Sharing the kinetic energy among the terms of the potential −0.25/√r + r^(3/2) + r⁶ in two dimensions

In the continuum in two dimensions, H = −∇² + V(r) (ħ = 1, mass ½), with V(r) = −0.25/√r + r^(3/2) + r⁶. Bound the lowest level E for |m| = 1 and |m| = 2 by splitting H into three one-term problems. Errors, in brackets, are relative to the kinetic energy.

Bounds are rounded outwards (lower ones down, upper ones up), and the scaled levels ε are rounded down. Errors come from the printed numbers.

Give each term a share x of T = −∇². The lowest level of a sum is at least the sum of the lowest levels, which by scaling are 0.25^(4/3) ε/x^(1/3) for −0.25/√r, x^(3/7) ε for r^(3/2) and x^(3/4) ε for r⁶. Each ε is the level for coefficients of unit size. It depends on λ, where the centrifugal term is (λ² − ¼)/r². Validated node counts bound ε from below. The best shares make ⟨T⟩ equal in the pieces' own ground states. Next, λ²/r² can have its own shares y, so that a piece's kinetic part is proportional to x(−d²/dr² − 1/(4r²)) + yλ²/r², and its own λ is λ√(y/x). The best y make the pieces agree on ⟨1/r²⟩ too. Moments are uncertified, as is a piece's slack, which is its energy in the true state minus its lowest level. Errors are measured from the middle of the true level's interval.

For |m| = 1, λ = 1, and the true level has 6.8748 < E < 6.8749, ⟨T⟩ ≈ 4.91 and ⟨1/r²⟩ ≈ 2.20. With ε = −0.34284, 3.49335 and 6.29849, equal shares give −0.078 + 2.182 + 2.763, or E ≥ 4.86 (41%), and ⟨T⟩ ≈ 0.0779, 2.80 and 6.22. Shares 0.0149, 0.125 and 0.8601 give −0.2194 + 1.4329 + 5.6253, or E ≥ 6.838 (0.75%), with ⟨T⟩ ≈ 4.91, 4.91 and 4.91, and ⟨1/r²⟩ ≈ 3.02, 2.53 and 2.15. With both kinds of share:
term | x | y | own λ | ε | level | ⟨1/r²⟩ | share of slack
−0.25/√r | 0.0063 | 0.0245 | 1.9720 | −0.250663 | −0.2137 | 2.21 | 17%
r^(3/2) | 0.097 | 0.163 | 1.2963 | 3.94513 | 1.4515 | 2.21 | 74%
r⁶ | 0.8967 | 0.8125 | 0.95189 | 6.1006 | 5.6216 | 2.21 | 9%
This sums to E ≥ 6.859 (0.32%), so y removes 57% of the error. The radial function r exp(−½(r/b)²) has ⟨H⟩ ≈ 2/b² − 0.229766/√b + 1.60836b^(3/2) + 24b⁶. At b = 0.628 that is 5.071 − 0.290 + 0.800 + 1.472, so E ≤ 7.06 (3.8%). The radial function r exp(−½(r/b)^2.6) has ⟨H⟩ ≈ 3.10952/b² − 0.250977/√b + 1.18729b^(3/2) + 5.58796b⁶. At b = 0.795 that is 4.9199 − 0.2815 + 0.8416 + 1.4108, so E ≤ 6.891 (0.33%).

For |m| = 2, λ = 2, and the true level has 11.63022 < E < 11.63023, ⟨T⟩ ≈ 8.34 and ⟨1/r²⟩ ≈ 1.27. With ε = −0.248875, 4.98674 and 10.8219, equal shares give −0.057 + 3.114 + 4.747, or E ≥ 7.80 (46%), and ⟨T⟩ ≈ 0.0565, 4.00 and 10.7. Shares 0.00788, 0.0924 and 0.89972 give −0.1970 + 1.7969 + 9.9973, or E ≥ 11.597 (0.40%), with ⟨T⟩ ≈ 8.33, 8.33 and 8.33, and ⟨1/r²⟩ ≈ 1.59, 1.42 and 1.26. With both kinds of share:
term | x | y | own λ | ε | level | ⟨1/r²⟩
−0.25/√r | 0.0026 | 0.0109 | 4.0950 | −0.168167 | −0.19261 | 1.28
r^(3/2) | 0.062 | 0.114 | 2.7120 | 6.00517 | 1.82381 | 1.27
r⁶ | 0.9354 | 0.8751 | 1.9345 | 10.5028 | 9.98972 | 1.27
This sums to E ≥ 11.6209 (0.11%), so y removes 72% of the error. The radial function r² exp(−½(r/b)^2.7) has ⟨H⟩ ≈ 5.32082/b² − 0.227779/√b + 1.47543b^(3/2) + 9.65793b⁶. At b = 0.798 that is 8.3555 − 0.2550 + 1.0518 + 2.4940, so E ≤ 11.647 (0.20%).